Two bosons and an impurity in a one-dimensional trap

Two identical bosons A of mass 1 and an atom B of mass 3 move on a continuous line, each in a harmonic trap with ħ = ω = 1. Pairs repel by gδ(x − x′), with g(AA) = 1 and g(AB) = 3. E is the lowest level of odd parity of the internal motion, without the centre of mass's ½.

Bounds are rounded outwards (lower ones down, upper ones up). Gaps come from the printed numbers.

In mass-scaled coordinates this is a plane oscillator, where a pair of reduced mass μ makes a δ line of strength γ = g√μ: 1√(1/2) = 0.70711 for AA and 3√(3/4) = 2.5981 for AB. Each ordering fills a wedge of angle φ, with cos²φ = (1/2) × (3/4)/1² = 3/8 (52.24°) for AAB and cos²φ = (3/4) × (3/4)/3² = 1/16 (75.52°) for ABA. Free levels are 2, 4, 4, 6, 6, 6, 8, 8, …, and hard cores on all three pairs give 1 + 180°/52.24° in AAB, so 2 ≤ E ≤ 4.446.

In the free state with (1, 0) quanta along and across AA, √π V = 0.70711 + 2 × 2.5981 × 3/8 ≈ 2.656, so first order estimates 2 + 2.656/√π = 3.498.

Weinstein weakens each line by letting it act on only n Hermite modes. With G their free resolvent, each negative eigenvalue of 1/γ + G(ε) is a level lifted above ε. Take ε = 2.85 and the mode x exp(−x²/2), which leaves 1.35 for the motion across. On one line G = Γ(−0.425)/2Γ(0.075) = −0.1421. Between lines whose directions differ by θ, √π G = Σⱼ C(2j, j) 4⁻ʲ cos²ʲ⁻¹θ (cos²θ − 2j sin²θ)/(2j + 2 − ε):
AA and AB, θ = 52.24°: √(3/8) × [−1/0.85 − (7/16)/1.15 − (153/512)/3.15 − (1215/8192)/5.15 − 0.0667/7.15 + …], so the whole series gives G = −0.5855
AB and the other AB, θ = 180° − 75.52°: −√(1/16) × [−1/0.85 − (29/32)/1.15 − (177/2048)/3.15 − 0.00679/5.15 − 0.000497/7.15 + …], so G = 0.2812.
On AA and the normalized sum of the AB modes (whose coupling to AA gains √2), 1/γ + G = [[1.4142 − 0.1421, −0.8280], [−0.8280, 0.3849 − 0.1421 + 0.2812]], with eigenvalues −0.011 and 1.81. Of one free level under 2.85, none can stay, so E ≥ 2.85. At 2.9, [[1.322, −0.805], [−0.805, 0.570]] lifts zero of one, too few.

Rayleigh–Ritz with polynomials in each wedge's polar coordinates gives upper bounds. Gaps are relative to the shift from 2, about 0.879.
n | trial functions | lower | upper | gap | time
1 | 4 | 2.85 | 3.05 | 23% | 70 ms
2 | 12 | 2.8768 | 2.8797 | 0.33% | 80 ms
4 | 40 | 2.87848 | 2.87871 | 0.026% | 90 ms
8 | 84 | 2.878672 | 2.878706 | 0.0039% | 0.13 s
16 | 180 | 2.8786997 | 2.8787050 | 0.00060% | 0.25 s
32 | 288 | 2.87870408 | 2.87870499 | 0.00010% | 0.73 s
So 2.87870408 ≤ E ≤ 2.87870499. Eight modes give 2.463 without AA (whose trial ⟨V⟩ is 0.329) and 2.306 without AB (whose trial ⟨V⟩ is 0.213).

The same methods enclose the other low levels of this symmetry.
level | free | bounds (lower at n = 8) | all cores hard
second | 4 | [4.79058, 4.79070] | 1 + 360°/75.52° ≈ 5.767 in ABA
third | 4 | [5.093243, 5.093246] | 3 + 180°/52.24° ≈ 6.446 in AAB
fourth | 6 | [6.263792, 6.263794] | 3 + 360°/75.52° ≈ 7.767 in ABA
fifth | 6 | [6.72947, 6.72972] | 1 + 360°/52.24° ≈ 7.891 in AAB
sixth | 6 | [7.042503, 7.042512] | 5 + 180°/52.24° ≈ 8.446 in AAB

Scaling all couplings:
g(AA), g(AB) | lower at n = 16 | upper
0.1, 0.3 | 2.1393560 | 2.1393562
0.5, 1.5 | 2.5482376 | 2.5482393
2, 6 | 3.285330 | 3.285342
10, 30 | 4.0991723 | 4.0991798